Onsager's bound for 75 line charges in a round harmonic trap

75 classical line charges (or point vortices) move in a plane: 4 of kind A (charge q = 3, stiffness s = 1), 40 of kind B (charge q = 2, stiffness s = 2), 25 of kind C (charge q = 1, stiffness s = 4) and 6 of kind D (charge q = 2, stiffness s = 6). A pair at distance r has the energy −qq′ ln r, and the trap gives each particle qsρ²/2, where ρ is its distance from the centre. Enclose the lowest energy E₀.

Bounds are rounded outwards (lower ones down, upper ones up). Percentage gaps come from the printed bounds.

Onsager's idea is to smear each charge over a disc of radius a. By Newton's theorem that can only lower the repulsions, and it adds the self-energy q²(1/8 − ½ ln a). The result is a charged fluid, whose energy is convex in its density, so it can't lie below the fluid's equilibrium.

The fluid. A layer that encloses the charge y balances at ρ² = y/s, and adds (y/2)(1 − ln(y/s)) per unit charge, whose integral is y²(3/8 − ¼ ln(y/s)). Stiffer kinds lie inside, with empty gaps between them.
kind | y | ρ | energy
D | 0 to 12 | 0 to 1.414 | 29.0
C | 12 to 37 | 1.732 to 3.041 | −262.5
B | 37 to 117 | 4.301 to 7.649 | −8306.6
A | 117 to 129 | 10.817 to 11.358 | −2813.7
The total is −11353.8.

Smearing also raises a particle's trap energy by (1/4)qsa². The two costs are least at a² = q/s, when the disc has the fluid's density, and then total q²(3/8 − ½ ln a). The table uses the unrounded a.
kind | a | cost each | cost in all
A | 1.7321 | 0.90312 | 3.6
B | 1 | 1.5 | 60.0
C | 0.5 | 0.72157 | 18.0
D | 0.5774 | 2.59861 | 15.6
Subtracting 97.2 gives E₀ ≥ −11451.0.

The best of 293 numerical descents gives −11451.0 ≤ E₀ ≤ −11427.9. Its particles lie at these ρ:
kind | fluid | crystal | 2a | median distance to the nearest particle of any kind
A | 10.82–11.36 | 4 at 10.99 | 3.46 | 4.43
B | 4.30–7.65 | 17 at 5.07–5.22, 23 at 6.63–6.96 | 2.00 | 1.76
C | 1.73–3.04 | 8 at 1.99–2.09, 4 at 2.31, 13 at 2.66–2.72 | 1.00 | 0.82
D | 0.00–1.41 | 1 at 0.01, 5 at 0.99–1.01 | 1.15 | 1.00

Overlapping discs account for 0.7% of the gap (uncertified, from unrounded values): 64 BB pairs within 2.00, the closest at 1.69 (0.4%); 25 CC pairs within 1.00, the closest at 0.78 (0.2%) and 5 DD pairs within 1.15, the closest at 1.00 (0.1%). The rest is the smeared crystal's energy above the fluid's. Relative to Σq² = 245, the gap is 9.4%. Other shapes, each at its best size, do no better:
smearing | lower bound | gap
hollow rings | −11462.8 | 14%
Gaussian clouds | −11455.7 | 11%
discs of one radius, 0.844 | −11466.4 | 16%